A Jastrow factor for the transverse-field Ising model on a hexagon

Each site has a spin ½ with Pauli matrices X, Y, Z, and a string is a product of these. Enclose the lowest eigenvalue E₀ of
  (a) H = Z₁Z₂ + Z₁Z₆ + Z₂Z₃ + Z₃Z₄ + Z₄Z₅ + Z₅Z₆ − X₁ − X₂ − X₃ − X₄ − X₅ − X₆
  (b) H = −3Z₁Z₂ − 3Z₁Z₆ − 3Z₂Z₃ − 3Z₃Z₄ − 3Z₄Z₅ − 3Z₅Z₆ − X₁ − X₂ − X₃ − X₄ − X₅ − X₆

Bounds are rounded outwards (lower ones down, upper ones up). Percentages come from the rounded numbers as printed.

(a) Call a bond broken if its ZZ term is positive, and let ψ be the product of a factor x for each broken bond. No off-diagonal element of H is positive, so the least value of Hψ/ψ is a lower bound (Barta). Flipping a spin multiplies ψ by x for each of its bonds that breaks, and by 1/x for each that heals. Divide the size of each ZZ coupling into shares for its first and second site. Then Hψ/ψ is a sum over sites of a field term, the coefficient of X times those factors, and a bond term, the shares of the broken bonds minus those of the others. Each site can be minimized separately. Take
bond | x | shares of its two sites
1–2 | 2/3 | 1/2, 1/2
1–6 | 2/3 | 1/2, 1/2
2–3 | 2/3 | 1/2, 1/2
3–4 | 2/3 | 1/2, 1/2
4–5 | 2/3 | 1/2, 1/2
5–6 | 2/3 | 1/2, 1/2
Each line names a site's bonds, and gives its field term plus its bond term for every pattern, in binary order with 1 for broken (00, 01, 10, 11 for two bonds):
  sites 1 (1–2, 1–6), 2 (1–2, 2–3), 3 (2–3, 3–4), 4 (3–4, 4–5), 5 (4–5, 5–6) and 6 (1–6, 5–6), x = (2/3, 2/3), shares (1/2, 1/2): −4/9 − 1, −1, −1, −9/4 + 1; least −13/9
So E₀ ≥ −13/9 − 13/9 − 13/9 − 13/9 − 13/9 − 13/9 = −26/3 ≥ −8.6667.

For an upper bound, take these blocks side by side (unnormalized, with Z = 1 on ↑):
  2|↑↑⟩ + 7|↑↓⟩ + |↓↑⟩ + 2|↓↓⟩ on sites 1 and 6, with ⟨X₁⟩ = ⟨X₆⟩ = 16/29, ⟨Z₁⟩ = 24/29, ⟨Z₆⟩ = −24/29, ⟨Z₁Z₆⟩ = −21/29
  2|↑↑⟩ + |↑↓⟩ + 7|↓↑⟩ + 2|↓↓⟩ on sites 2 and 3, with ⟨X₂⟩ = ⟨X₃⟩ = 16/29, ⟨Z₂⟩ = −24/29, ⟨Z₃⟩ = 24/29, ⟨Z₂Z₃⟩ = −21/29
  2|↑↑⟩ + |↑↓⟩ + 7|↓↑⟩ + 2|↓↓⟩ on sites 4 and 5, with ⟨X₄⟩ = ⟨X₅⟩ = 16/29, ⟨Z₄⟩ = −24/29, ⟨Z₅⟩ = 24/29, ⟨Z₄Z₅⟩ = −21/29
A term's mean is the product of its parts' means in the blocks. This gives ⟨H⟩ = (24/29)·(−24/29) − 21/29 − 21/29 + (24/29)·(−24/29) − 21/29 + (24/29)·(−24/29) − 16/29 − 16/29 − 16/29 − 16/29 − 16/29 − 16/29 = −6339/841 ≤ −7.5374.

Hence −8.6667 ≤ E₀ ≤ −7.5374, a gap of 15% of the trial energy's depth below the spectrum's mean (at 0). Numerically (uncertified) E₀ ≈ −7.7274, so the lower bound has 83% of the slack.

(b) Take
bond | x | shares of its two sites
1–2 | 2/5 | 3/2, 3/2
1–6 | 2/5 | 3/2, 3/2
2–3 | 2/5 | 3/2, 3/2
3–4 | 2/5 | 3/2, 3/2
4–5 | 2/5 | 3/2, 3/2
5–6 | 2/5 | 3/2, 3/2
The site terms are
  sites 1 (1–2, 1–6), 2 (1–2, 2–3), 3 (2–3, 3–4), 4 (3–4, 4–5), 5 (4–5, 5–6) and 6 (1–6, 5–6), x = (2/5, 2/5), shares (3/2, 3/2): −4/25 − 3, −1, −1, −25/4 + 3; least −13/4
So E₀ ≥ −13/4 − 13/4 − 13/4 − 13/4 − 13/4 − 13/4 = −39/2 = −19.5.

For an upper bound, take these blocks side by side:
  |↑↓↓⟩ + |↓↑↓⟩ + |↓↓↑⟩ + 7|↓↓↓⟩ on sites 1, 2 and 3, with ⟨X₁⟩ = ⟨X₂⟩ = ⟨X₃⟩ = 7/26, ⟨Z₁⟩ = ⟨Z₃⟩ = −25/26, ⟨Z₁Z₂⟩ = ⟨Z₂Z₃⟩ = 12/13
  |↑↓↓⟩ + |↓↑↓⟩ + |↓↓↑⟩ + 7|↓↓↓⟩ on sites 4, 5 and 6, with ⟨X₄⟩ = ⟨X₅⟩ = ⟨X₆⟩ = 7/26, ⟨Z₄⟩ = ⟨Z₆⟩ = −25/26, ⟨Z₄Z₅⟩ = ⟨Z₅Z₆⟩ = 12/13
This gives ⟨H⟩ = −3·(12/13) − 3·(−25/26)·(−25/26) − 3·(12/13) − 3·(−25/26)·(−25/26) − 3·(12/13) − 3·(12/13) − 7/26 − 7/26 − 7/26 − 7/26 − 7/26 − 7/26 = −6165/338 ≤ −18.2396.

Hence −19.5 ≤ E₀ ≤ −18.2396, a gap of 6.9% of the trial energy's depth below the spectrum's mean (at 0). Numerically E₀ ≈ −18.5045, so the lower bound has 79% of the slack.